A sum of squares for three coupled anharmonic coordinates

(a) A particle in three dimensions has H = −∇² + V with V = x⁴/4 + x²z²/4 + y²z²/2 + z⁴/4 + y² (ħ²/2m = 1). E₀ is its lowest energy. Enclose E₀ between a sum of squares and a Gaussian.
(b) As in (a), with V = x⁴/4 + 4x²z² + y²z²/2 + z⁴/4 + y².
(c) As in (a), with V = x⁴/4 + 9x²z² + y²z²/2 + z⁴/4 + y².

Bounds are rounded outwards (lower ones down, upper ones up). Gaps and percentages come from the rounded numbers as printed.

(a) For any real vector field W, H = ΣAᵢ†Aᵢ + U with Aᵢ = ∂ᵢ + Wᵢ and U = V + div W − |W|². So E₀ ≥ min U.

W = (3x/4, 3y/4, 3z/4) has div W = 9/4 and |W|² = 9x²/16 + 9y²/16 + 9z²/16, so
  U = x⁴/4 + x²z²/4 + y²z²/2 + z⁴/4 − 9x²/16 + 7y²/16 − 9z²/16 + 9/4
    = (1/4)(x² + z²/2 − 9/8)² + (3/16)(z² − 3/4)² + y²z²/2 + 7y²/16 + 117/64
and E₀ ≥ 117/64 > 1.828.

W = (2x/3, y, 2z/3) has div W = 7/3 and |W|² = 4x²/9 + y² + 4z²/9, so
  U = x⁴/4 + x²z²/4 + y²z²/2 + z⁴/4 − 4x²/9 − 4z²/9 + 7/3
    = (1/4)(x² + z²/2 − 8/9)² + (3/16)(z² − 16/27)² + y²z²/2 + 503/243
and E₀ ≥ 503/243 > 2.069.

Upper bound. Let ψ² be Gaussian with variances (α, β, δ) and mean 0, so that its kinetic energy is 1/(4α) + 1/(4β) + 1/(4δ). Here ⟨V⟩ = 3α²/4 + αδ/4 + βδ/2 + 3δ²/4 + β. With α = 1/2, β = 1/2 and δ = 1/2, E₀ ≤ (1/2 + 1/2 + 1/2) + (3/16 + 1/16 + 1/8 + 3/16 + 1/2) = 41/16 < 2.563.

So 2.069 ≤ E₀ ≤ 2.563, a gap of 20% of the zero-point energy. Numerically (uncertified) E₀ ≈ 2.5291. On the same scale the lower bounds 1.828 and 2.069 miss it by 28% and 18%, and the upper by 1.3%.

(b) W = (x, y, z) has div W = 3 and |W|² = x² + y² + z², so
  U = x⁴/4 + 4x²z² + y²z²/2 + z⁴/4 − x² − z² + 3
    = (1/4)(x² + z² − 2)² + 7x²z²/2 + y²z²/2 + 2
and E₀ ≥ 2.

W = (2x/3, y, 2z/3) has div W = 7/3 and |W|² = 4x²/9 + y² + 4z²/9, so
  U = x⁴/4 + 4x²z² + y²z²/2 + z⁴/4 − 4x²/9 − 4z²/9 + 7/3
    = (1/4)(x² + z² − 8/9)² + 7x²z²/2 + y²z²/2 + 173/81
and E₀ ≥ 173/81 > 2.13.

Upper bound. Here ⟨V⟩ = 3α²/4 + 4αδ + βδ/2 + 3δ²/4 + β. With α = 2/5, β = 2/5 and δ = 2/5, E₀ ≤ (5/8 + 5/8 + 5/8) + (3/25 + 16/25 + 2/25 + 3/25 + 2/5) = 647/200 < 3.24.

So 2.13 ≤ E₀ ≤ 3.24, a gap of 36% of the zero-point energy. Numerically (uncertified) E₀ ≈ 3.119. On the same scale the lower bounds 2.00 and 2.13 miss it by 36% and 32%, and the upper by 3.9%.

(c) W = (x, y, z) has div W = 3 and |W|² = x² + y² + z², so
  U = x⁴/4 + 9x²z² + y²z²/2 + z⁴/4 − x² − z² + 3
    = (1/4)(x² + z² − 2)² + 17x²z²/2 + y²z²/2 + 2
and E₀ ≥ 2.

Upper bound. Here ⟨V⟩ = 3α²/4 + 9αδ + βδ/2 + 3δ²/4 + β. With α = 1/4, β = 1/2 and δ = 1/4, E₀ ≤ (1 + 1/2 + 1) + (3/64 + 9/16 + 1/16 + 3/64 + 1/2) = 119/32 < 3.72.

So 2.00 ≤ E₀ ≤ 3.72, a gap of 48% of the zero-point energy. Numerically (uncertified) E₀ ≈ 3.561. On the same scale the lower bound misses it by 44%, and the upper by 4.5%.